A correlation in the three-state Potts antiferromagnet in a field on the martini lattice

The infinite martini lattice has sites A, B, C and D in each cell (x,y). The bonds are A–B, A–C, A–D(0,−1), B–C, B–D(−1,0), C–D and their translates, where a bare letter means cell 0. Each site has a colour a, b or c. δᵢⱼ is 1 for equal colours, uᵢ is 1 for colour a, and both are otherwise 0. The Boltzmann weight has a factor (1/4)^δᵢⱼ for each bond and (1/2)^uᵢ for each site. Bound ⟨δᵢⱼ⟩ on sites C and D, averaged over the lattice's symmetries, in any periodic Gibbs state.

Bounds are rounded outwards (lower ones down, upper ones up), and the gaps between them come from the printed numbers.

Averaging over lattice symmetries and exchanging b and c keeps a state Gibbs. In a Gibbs state any finite set of free sites has Boltzmann probabilities given its boundary (the Dobrushin–Lanford–Ruelle equations), but the boundary's distribution is unknown. So any quantity's average lies between its least and greatest conditional mean, and terms that average to zero by symmetry may be added to it first. The tables give these conditional means, with one boundary state for each distinct row of means, and in each ⟨X⟩ is the wanted average.

Let site 0 = D be free, with the boundary 1 = A(0,1), 2 = B(1,0), 3 = C. Take X = (δ₀₁ + δ₀₂ + δ₀₃)/3.
boundary | odds a:b:c | X
aaa | 1:128:128 | 1/257
aab | 1:8:32 | 10/123
abb | 2:1:16 | 4/57
abc | 1:2:2 | 1/3
bbb | 32:1:64 | 1/97
bbc | 8:1:4 | 2/13
X is least at aaa, so ⟨X⟩ ≥ 1/257. X is greatest at abc, so ⟨X⟩ ≤ 1/3.

Let sites 0 = D(0,−1) and 1 = A be free, with the boundary 2 = B(1,−1), 3 = C(0,−1), 4 = B, 5 = C. Take X = δ₀₁, Y = (δ₀₂ + δ₀₃)/2, V = (δ₁₂ + δ₁₃)/2 and W = δ₂₃. By symmetry ⟨X⟩ = ⟨Y⟩ and ⟨V⟩ = ⟨W⟩.
boundary | X | Y | V | W | X − (7/22)(X − Y) − (1/28)(V − W) | X − (2/3)(X − Y) − (2/21)(V − W)
aaaa | 0.1906 | 0.0239 | 0.0239 | 1 | 0.172 | 0.172
aaab | 0.169 | 41/1897 | 0.135 | 1 | 0.153 | 0.153
aabb | 0.114 | 19/1211 | 0.424 | 1 | 0.103 | 0.103
aabc | 33/421 | 5/421 | 257/421 | 1 | 0.071 | 0.071
abaa | 0.1692 | 0.1542 | 0.3313 | 0 | 0.153 | 0.128
abab | 69/277 | 117/554 | 117/554 | 0 | 0.229 | 0.204
abac | 3/35 | 81/770 | 69/154 | 0 | 0.076 | 0.056
abbb | 69/343 | 135/686 | 183/686 | 0 | 0.190 | 0.173
abbc | 3/35 | 9/70 | 3/7 | 0 | 0.084 | 0.073
abcc | 12/239 | 45/478 | 117/239 | 0 | 0.0467 | 0.033
bbaa | 0.114 | 41/1211 | 0.641 | 1 | 0.101 | 0.095
bbab | 69/343 | 19/343 | 97/343 | 1 | 0.180 | 0.172
bbac | 12/239 | 5/239 | 194/239 | 1 | 0.048 | 0.049
bbbb | 0.209 | 97/1537 | 97/1537 | 1 | 0.196 | 0.201
bbbc | 33/301 | 13/301 | 97/301 | 1 | 0.113 | 0.130
bbcc | 24/553 | 13/553 | 388/553 | 1 | 0.048 | 0.059
bcaa | 33/421 | 82/421 | 208/421 | 0 | 0.098 | 0.109
bcab | 3/35 | 29/140 | 13/28 | 0 | 0.108 | 0.122
bcbb | 33/301 | 149/602 | 221/602 | 0 | 0.140 | 0.167
bcbc | 3/23 | 13/46 | 13/46 | 0 | 0.169 | 33/161
X − (7/22)(X − Y) − (1/28)(V − W) is least at abcc, so ⟨X⟩ ≥ 0.0467. X − (2/3)(X − Y) − (2/21)(V − W) is greatest at bcbc, so ⟨X⟩ ≤ 33/161.

Let sites 0 = A and 1 = B be free, with the boundary 2 = C, 3 = D(0,−1), 4 = D(−1,0). Take X = (δ₀₃ + δ₁₄)/2, Y = (δ₀₄ + δ₁₃)/2 and V = (δ₂₃ + δ₂₄)/2. By symmetry ⟨Y⟩ = ⟨V⟩.
boundary | X | Y | V | X − (1/22)(Y − V) | X − (7/39)(Y − V)
aaa | 0.0239 | 0.0239 | 1 | 0.0683 | 0.199
aab | 0.097 | 0.388 | 1/2 | 0.102 | 0.117
abb | 76/277 | 76/277 | 0 | 0.262 | 0.225
abc | 8/77 | 304/385 | 0 | 288/4235 | −0.038
baa | 41/277 | 41/277 | 0 | 0.141 | 0.121
bab | 57/686 | 261/686 | 1/2 | 0.089 | 0.105
bac | 3/28 | 93/140 | 0 | 0.077 | −0.012
bbb | 97/1537 | 97/1537 | 1 | 0.106 | 0.231
bbc | 65/602 | 305/602 | 1/2 | 0.108 | 0.107
bcc | 13/46 | 13/46 | 0 | 0.270 | 16/69
X − (1/22)(Y − V) is least at abc, so ⟨X⟩ ≥ 288/4235. X − (7/39)(Y − V) is greatest at bcc, so ⟨X⟩ ≤ 16/69.

Let sites 0 = A, 1 = B and 2 = C be free, with the boundary 3 = D(0,−1), 4 = D(−1,0), 5 = D. Take X = (δ₀₃ + δ₁₄ + δ₂₅)/3.
boundary | X
aaa | 0.132
aab | 0.09176
abb | 0.114
abc | 0.096
bbb | 1537/6697
bbc | 0.115
X is least at aab, so ⟨X⟩ ≥ 0.0917. X is greatest at bbb, so ⟨X⟩ ≤ 1537/6697.

Using every such identity gives a linear program for the boundary states' probabilities. Each row below adds one set of free sites, which replaces any that it contains. Gaps are relative to |⟨δᵢⱼ⟩ − 1/3|, the distance from random states, which is 0.218 at the last row's midpoint.
region added | unknowns | ⟨δᵢⱼ⟩ ≥ | ⟨δᵢⱼ⟩ ≤ | gap | time
each single site | 16 | 0.049 | 0.288 | 110% | <0.01 s
A, B | 16 | 0.086 | 0.204 | 54% | <0.01 s
D(0,−1), A | 35 | 0.087 | 0.203 | 53% | <0.01 s
A, B, C | 31 | 0.100 | 0.203 | 47% | <0.01 s
D(−1,0), A, B | 47 | 0.103 | 0.146 | 20% | 0.01 s
D(−1,0), A, B, C | 25 | 0.105 | 0.140 | 16% | <0.01 s
D(0,−1), A(1,−1), B(1,−1), A, B | 95 | 0.105 | 0.133 | 13% | 0.09 s
D(0,−1), A(1,−1), B(1,−1), A, B, C | 122 | 0.1120 | 0.1195 | 3.4% | 0.6 s
D(0,−1), A(1,−1), B(1,−1), C(1,−1), A, B, C | 70 | 0.1120 | 0.1194 | 3.4% | 0.8 s

In row 6, the range is [0.077, 0.176] from one region and its own symmetries alone, [0.089, 0.156] with identities between single sites and [0.105, 0.140] with those between pairs. With the weight (1/4)^(δᵢⱼ) changed to w^(δᵢⱼ), row 6 gives [0.041, 0.095] at w = 1/10, [0.070, 0.114] at w = 1/6, [0.167, 0.187] at w = 2/5 and [0.241, 0.249] at w = 3/5.